A sum of squares for two coupled anharmonic coordinates

(a) A particle in two dimensions has H = −∇² + V with V = 9x⁴ + y⁴/4 − 2xy² − 2xy (ħ²/2m = 1). E₀ is its lowest energy. Enclose E₀ between a sum of squares and a Gaussian.
(b) As in (a), with V = 9x⁴ + y⁴ − 2xy² − 2xy.
(c) As in (a), with V = 9x⁴ + 2y⁴ − 2xy² − 2xy.

Bounds are rounded outwards (lower ones down, upper ones up). Gaps and percentages come from the rounded numbers as printed.

(a) For any real vector field W, H = ΣAᵢ†Aᵢ + U with Aᵢ = ∂ᵢ + Wᵢ and U = V + div W − |W|². So E₀ ≥ min U.

W = (x, 0) has div W = 1 and |W|² = x², so
  U = 9x⁴ + y⁴/4 − 2xy² − x² − 2xy + 1
    = 9(x² − y²/18 − 2/9)² + (2/9)(y² − 9x/4 − 13/8)² + (xy − y/2 − 3/4)² + (15/8)(x − 2y/15 − 13/30)² + (13/60)(y − 29/13)² − 421/208
and E₀ ≥ −421/208 > −2.03.

W = (9x/4 − y/2 − 1/2, −x/2 + y/4 − 1/4) has div W = 5/2 and |W|² = 85x²/16 − 5xy/2 + 5y²/16 − 2x + 3y/8 + 5/16, so
  U = 9x⁴ + y⁴/4 − 2xy² − 85x²/16 + xy/2 − 5y²/16 + 2x − 3y/8 + 35/16
    = 9(x² − y²/30 + y/90 − 553/1440)² + (6/25)(y² − 5x/2 + y/72 − 2023/1152)² + (3/5)(xy − x/6 − 2y/3 + 1/4)² + (1/12)(x + y/2 − 11/32)² + (49/4320)(y − 1999/784)² − 25/25088
and E₀ ≥ −25/25088 > −0.0010.

W = (−y²/3 + 17x/6 − y/3, −x/3 + y/3 − 1/3) has div W = 19/6 and |W|² = y⁴/9 − 17xy²/9 + 2y³/9 + 293x²/36 − 19xy/9 + 2y²/9 + 2x/9 − 2y/9 + 1/9, so
  U = 9x⁴ + 5y⁴/36 − xy²/9 − 2y³/9 − 293x²/36 + xy/9 − 2y²/9 − 2x/9 + 2y/9 + 55/18
    = 9(x² − y²/108 + y/108 − 299/648)² + (179/1296)(y² + 36x/179 − 143y/179 − 1811/1074)² + (1/6)(xy − x/2 − y/2 − 1/6)² + (171/1432)(x + 823y/1539 − 3022/4617)² + (107/55404)(y − 1427/321)² + 10057/15408
and E₀ ≥ 10057/15408 > 0.65.

Upper bound. Let ψ² be Gaussian with covariance C = [[α, κ], [κ, β]] and mean (x₀, y₀), so that its kinetic energy is tr C⁻¹/4. Here ⟨V⟩ = 9x₀⁴ + 54x₀²α + 27α² + y₀⁴/4 + 3y₀²β/2 + 3β²/4 − 2x₀y₀² − 2x₀β − 4y₀κ − 2x₀y₀ − 2κ. With α = 1/6, β = 2/3, κ = 1/12, x₀ = 1/12 and y₀ = 1/3, E₀ ≤ (8/5 + 2/5) + (1873/2304 + 145/324 − 13/54 − 2/9) = 58009/20736 < 2.80.

So 0.65 ≤ E₀ ≤ 2.80, a gap of 43% of the zero-point energy (4.96). Numerically (uncertified) E₀ ≈ 2.631. On the same scale the lower bounds −2.03, −0.0010 and 0.65 miss it by 94%, 53% and 40%, and the upper by 3.4%.

(b) W = (x, y) has div W = 2 and |W|² = x² + y², so
  U = 9x⁴ + y⁴ − 2xy² − x² − 2xy − y² + 2
    = 9(x² − y²/9 − 1/9)² + (8/9)(y² − 5/4)² + 2(xy − y/2 − 1/4)² + (x − y/2)² + (1/4)(y − 1)² + 1/8
and E₀ ≥ 1/8 > 0.12.

W = (3x/2, y/2) has div W = 2 and |W|² = 9x²/4 + y²/4, so
  U = 9x⁴ + y⁴ − 2xy² − 9x²/4 − 2xy − y²/4 + 2
    = 9(x² − y²/9 − 13/72)² + (8/9)(y² − 29/32)² + 2(xy − y/2 − 1/4)² + (x − y/2)² + (1/4)(y − 1)² + 77/128
and E₀ ≥ 77/128 > 0.60.

W = (2x − 2y/5 − 1/5, 4y/5 − 2x/5) has div W = 14/5 and |W|² = 104x²/25 − 56xy/25 + 4y²/5 − 4x/5 + 4y/25 + 1/25, so
  U = 9x⁴ + y⁴ − 2xy² − 104x²/25 + 6xy/25 − 4y²/5 + 4x/5 − 4y/25 + 69/25
    = 9(x² − y²/45 − 62/225)² + (224/225)(y² − 45x/56 − 1249/2240)² + (2/5)(xy − y/2 + 3/10)² + (11/70)(x − 129/440)² + (1/10)(y − 1/5)² + 37699/22000
and E₀ ≥ 37699/22000 > 1.71.

Upper bound. Here ⟨V⟩ = 9x₀⁴ + 54x₀²α + 27α² + y₀⁴ + 6y₀²β + 3β² − 2x₀y₀² − 2x₀β − 4y₀κ − 2x₀y₀ − 2κ. With α = 1/6, β = 1/3, κ = 0, x₀ = 0 and y₀ = 0, E₀ ≤ (3/2 + 3/4) + (3/4 + 1/3) = 10/3 < 3.34.

So 1.71 ≤ E₀ ≤ 3.34, a gap of 44% of the zero-point energy (3.72). Numerically (uncertified) E₀ ≈ 3.200. On the same scale the lower bounds 0.12, 0.60 and 1.71 miss it by 83%, 70% and 40%, and the upper by 3.8%.

(c) W = (x, y) has div W = 2 and |W|² = x² + y², so
  U = 9x⁴ + 2y⁴ − 2xy² − x² − 2xy − y² + 2
    = 9(x² − y²/6 − 1/9)² + (7/4)(y² − 2/3)² + 3(xy − y/3 − 1/6)² + (x − y/2)² + (5/12)(y − 2/5)² + 173/180
and E₀ ≥ 173/180 > 0.96.

W = (2x − y/3 − 1/6, −x/3 + y − 1/15) has div W = 3 and |W|² = 37x²/9 − 2xy + 10y²/9 − 28x/45 − y/45 + 29/900, so
  U = 9x⁴ + 2y⁴ − 2xy² − 37x²/9 − 10y²/9 + 28x/45 + y/45 + 2671/900
    = 9(x² − 106/405)² + 2(y² − x/2 − 59/180)² + (1/10)(x − 1/6)² + (1/5)(y + 1/18)² + 31099/14580
and E₀ ≥ 31099/14580 > 2.13.

Upper bound. Here ⟨V⟩ = 9x₀⁴ + 54x₀²α + 27α² + 2y₀⁴ + 12y₀²β + 6β² − 2x₀y₀² − 2x₀β − 4y₀κ − 2x₀y₀ − 2κ. With α = 1/6, β = 1/3, κ = 1/30, x₀ = 1/30 and y₀ = 1/30, E₀ ≤ (75/49 + 75/98) + (68401/90000 + 271801/405000 − 361/13500 − 31/450) < 3.64.

So 2.13 ≤ E₀ ≤ 3.64, a gap of 40% of the zero-point energy (3.78). Numerically (uncertified) E₀ ≈ 3.500. On the same scale the lower bounds 0.96 and 2.13 miss it by 67% and 36%, and the upper by 3.7%.